Critical couplings of the tail 1/r⁷ + 1/r¹⁴ outside a hard core, from Birman–Schwinger traces

In the continuum in three dimensions, H = −∇² − g v(r) (ħ = 1, mass ½), with v(r) = 1/r⁷ + 1/r¹⁴ outside a hard core at r = 1, where the wavefunction vanishes. Bound states with ℓ = 3 appear at couplings g₁ < g₂ < …. Bound the first two from the sums Tₙ = Σⱼ gⱼ⁻ⁿ, then repeat for ℓ = 4 and for ℓ = 5.

Bounds are rounded outwards (lower ones down, upper ones up). Percentages come from the printed numbers.

At zero energy the decaying radial function is f/r⁴, with f″ − 6f′/r = −g v f and f(∞) = 1. It fits the core when the Jost function D(g) = f(1) vanishes. In f = Σ(−g)ⁿfₙ, with f₀ = 1, the step from v fₙ to fₙ₊₁ turns r^(−p) into r^(2−p)/((p − 2)(p + 5)). With D = Σ(−g)ⁿdₙ:

v f₀ = 1/r⁷ + 1/r¹⁴
f₁ = 1/(60r⁵) + 1/(228r¹²)
d₁ = 1/60 + 1/228 = 2/95 ≈ 0.02105263
v f₁ = 1/(60r¹²) + 2/(95r¹⁹) + 1/(228r²⁶)
f₂ = 1/(10200r¹⁰) + 1/(19380r¹⁷) + 1/(169632r²⁴)
d₂ = 1/10200 + 1/19380 + 1/169632 = 11213/72093600 ≈ 0.0001555339
d₃ ≈ 5.905119×10⁻⁷, d₄ ≈ 1.368403×10⁻⁹, d₅ ≈ 2.138906×10⁻¹², d₆ ≈ 2.408462×10⁻¹⁵

Decimals are shown rounded, and later steps use unrounded values. D is the determinant Π(1 − g/gⱼ) of a positive kernel, so T₁ = d₁, T₂ = d₁T₁ − 2d₂, and so on by Newton's identities:

T₂ = 4/9025 − 11213/36046800 = 18101/136977840 ≈ 0.00013214546
T₃ = 18101/6506447400 − 11213/3424446000 + 2189857/1236134889000 ≈ 1.2791471×10⁻⁶
T₄ ≈ 2.69294129×10⁻⁸ − 2.05531014×10⁻⁸ + 1.24318290×10⁻⁸ − 5.4736133×10⁻⁹ ≈ 1.3334527×10⁻⁸
T₅ ≈ 1.4169563×10⁻¹⁰, T₆ ≈ 1.5141968×10⁻¹²

Positivity means Tₙ^(−1/n) < g₁ < Tₙ₋₁/Tₙ. By Bonferroni's inequalities, the first zero of D cut off at order n is a lower bound for odd n and an upper one for even n. A validated node count gives 93.3377 < g₁ < 93.3378, and brackets give each printed bound's relative error, from the middle of that interval.

n | Tₙ^(−1/n) | Tₙ₋₁/Tₙ | zero at order n
1 | 47.5 (49%) | none | 47.5 (49%)
2 | 86.9 (6.9%) | 159.4 (71%) | none
3 | 92.1 (1.3%) | 103.4 (11%) | 81.1 (13%)
4 | 93.05 (0.31%) | 96.0 (2.9%) | 98.5 (5.5%)
5 | 93.267 (0.076%) | 94.11 (0.83%) | 92.95 (0.42%)
6 | 93.318 (0.021%) | 93.58 (0.26%) | 93.370 (0.035%)

Four traces also define a 2×2 Ritz problem, (T₁ − gT₂)(T₃ − gT₄) = (T₂ − gT₃)², or g² − 887.3011g + 75206.51 = 0. Its roots G₁ ≈ 94.911 and G₂ ≈ 792.39 give g₁ ≤ 95.0, 1.6 times closer than T₃/T₄, and g₂ ≤ 793. Taking G₂⁻⁴ ≈ 2.54×10⁻¹² out of T₄ raises that trace's bound from 93.0584 to g₁ ≥ 93.0628, which removes 1.6% of its error. Taking G₁⁻² ≈ 0.00011101 out of T₂ gives g₂ ≥ 217, which is 24% below the node count's g₂ ≈ 286.44.

For ℓ = 4, the divisor is (p − 2)(p + 7):
v f₀ = 1/r⁷ + 1/r¹⁴
f₁ = 1/(70r⁵) + 1/(252r¹²)
d₁ = 1/70 + 1/252 = 23/1260 ≈ 0.01825397
v f₁ = 1/(70r¹²) + 23/(1260r¹⁹) + 1/(252r²⁶)
f₂ = 1/(13300r¹⁰) + 23/(556920r¹⁷) + 1/(199584r²⁴)
d₂ = 1/13300 + 23/556920 + 1/199584 ≈ 0.0001214970
d₃ ≈ 4.247724×10⁻⁷, d₄ ≈ 9.193976×10⁻¹⁰
T₂ = 529/1587600 − 2545523/10475665200 = 165383/1833241410 ≈ 0.00009021343
T₃ ≈ 1.64675313×10⁻⁶ − 2.21780169×10⁻⁶ + 1.27431715×10⁻⁶ ≈ 7.032686×10⁻⁷
T₄ ≈ 1.2837442×10⁻⁸ − 1.0960658×10⁻⁸ + 7.753782×10⁻⁹ − 3.677590×10⁻⁹ ≈ 5.952976×10⁻⁹
Then g² − 1065.239g + 110690.1 = 0, so 113.85 ≤ g₁ ≤ 116.7 and, from T₂, 244 ≤ g₂ ≤ 949.

For ℓ = 5, the divisor is (p − 2)(p + 9):
v f₀ = 1/r⁷ + 1/r¹⁴
f₁ = 1/(80r⁵) + 1/(276r¹²)
d₁ = 1/80 + 1/276 = 89/5520 ≈ 0.01612319
v f₁ = 1/(80r¹²) + 89/(5520r¹⁹) + 1/(276r²⁶)
f₂ = 1/(16800r¹⁰) + 89/(2627520r¹⁷) + 1/(231840r²⁴)
d₂ = 1/16800 + 89/2627520 + 1/231840 = 3851/39412800 ≈ 0.00009770937
d₃ ≈ 3.167377×10⁻⁷, d₄ ≈ 6.434448×10⁻¹⁰
T₂ = 7921/30470400 − 3851/19706400 = 15601/241731840 ≈ 0.00006453846
T₃ ≈ 1.040566×10⁻⁶ − 1.575387×10⁻⁶ + 9.502131×10⁻⁷ ≈ 4.153921×10⁻⁷
T₄ ≈ 6.697446×10⁻⁹ − 6.306012×10⁻⁹ + 5.106821×10⁻⁹ − 2.573779×10⁻⁹ ≈ 2.924476×10⁻⁹
Then g² − 1256.482g + 156402.2 = 0, so 135.99 ≤ g₁ ≤ 140.1 and, from T₂, 271 ≤ g₂ ≤ 1117.

In these two cases node counts give g₁ ≈ 114.30 and 136.67, and g₂ ≈ 327.64 and 370.33, so g₂/g₁ goes from 3.07 to 2.87 and 2.71. Bargmann's 1/T₁ now falls short of g₁ by 52% and 55%, and T₂^(−1/2) by 7.9% and 8.9%. Since 140.1 < 217, the first ℓ = 5 level binds before the second ℓ = 3 level.